A particle in a pentomino

A · B
C D E

A to E are unit squares. Bound the lowest eigenvalue λ of the continuum −∇² in the lettered region, with ψ = 0 on its walls. Then bound the probabilities of some well-occupied squares.

Bounds, including those on probabilities, are rounded outwards (lower ones down, upper ones up). Gaps and the probabilities' ranges come from the printed bounds.

Enlarging the region lowers λ, so the enclosing 3×2 box gives λ ≥ π²(1/9 + 1/4) ≥ 3.564. Rounding it into a disc of the same area 5 also lowers it (Faber–Krahn), so λ ≥ 2.4048²π/5 ≥ 3.633. Along a wall-to-wall chord of length ℓ, the kinetic energy is at least π²/ℓ² per unit probability. Summed over the axis-parallel chords through a point, 1/ℓ² is 1/9 + 1/4 = 13/36 in C and E; 1/9 + 1 = 10/9 in D; 1/4 + 1 = 5/4 in A and B. So λ ≥ 13π²/36 ≥ 3.564.

The inscribed 3×1 rectangle CDE gives λ ≤ 10π²/9 ≤ 10.97. A better trial state mixes the normalized ground states of three rectangles, each extended by zero: u₁ on CDE (3×1, level 10.97), u₂ on AC (1×2, level 12.34) and u₃ on BE (1×2, level 12.34). Where they overlap, (∫uᵢuⱼ, ∫∇uᵢ·∇uⱼ) is (0.214, 0.767) for u₁u₂ and u₁u₃. These are rounded to the safe side, and ψ = 2u₁ + u₂ + u₃ has ∫ψ² ≥ 7.712 and ∫|∇ψ|² ≤ 74.696, so λ ≤ 9.686.

Hersch's method gives each shared edge its own number p, and adds p∫ψ² over that edge to the energy on one side and −p∫ψ² on the other, which changes nothing in total. Each square then separates into intervals with these Robin coefficients at their ends (∞ at walls), and λ is at least the lowest square's level. The table gives each interval's two coefficients and its ground state, with rounded constants and coordinates measured within the square, and adds up the exact levels, each rounded down.

square | x ends: ground state | y ends: ground state | level ≥
A | (∞, ∞): sin(πx) | (−1.4, ∞): sinh(1.14(1−y)) | 9.86 − 1.31 = 8.55
B | (∞, ∞): sin(πx) | (−1.4, ∞): sinh(1.14(1−y)) | 9.86 − 1.31 = 8.55
C | (∞, 0.7): sin(1.92x) | (∞, 1.4): sin(2.15y) | 3.68 + 4.61 = 8.29
D | (−0.7, −0.7): cosh(1.26x − 0.63) | (∞, ∞): sin(πy) | −1.58 + 9.86 = 8.28
E | (0.7, ∞): sin(1.92(1−x)) | (∞, 1.4): sin(2.15y) | 3.68 + 4.61 = 8.29

Hence λ ≥ 8.28, set by D. Subdividing tightens this. Each row below uses the optimal p on its grid for the lower bound, and Rayleigh–Ritz with piecewise biquadratic functions for the upper one. Graded parts grow as 1:3:5:… from both ends.

parts per side | numbers p | functions | lower | upper | gap/upper | time
1 | 4 | 9 | 8.34 | 9.31 | 10% | 7 ms
2 equal | 28 | 57 | 8.55 | 9.15 | 6.6% | 10 ms
4 equal | 136 | 273 | 8.80 | 9.08 | 3.1% | 20 ms
8 equal | 592 | 1185 | 8.93 | 9.06 | 1.4% | 50 ms
8 graded | 592 | 1185 | 8.986 | 9.045 | 0.65% | 50 ms
16 graded | 2464 | 4929 | 9.025 | 9.043 | 0.20% | 0.2 s

The certificate's 8.28 closes 86% of the gap between Faber–Krahn's 3.633 and the upper bound 9.043.

Add a potential ±v where the ground state has probability P. As a trial state it gives λ(±v) ≤ λ ± vP, so with λ ≤ 9.043, Hersch's lower bounds on λ(+v) and λ(−v) confine P.

place | v | λ(+v) ≥ | λ(−v) ≥ | proved range of P | best trial state
D | 1 | 9.299 | 8.674 | 25.6% to 36.9% | 31.2%
C | 0.5 | 9.131 | 8.853 | 17.6% to 38.0% | 27.6%
A | 1 | 9.071 | 8.930 | 2.8% to 11.3% | 6.8%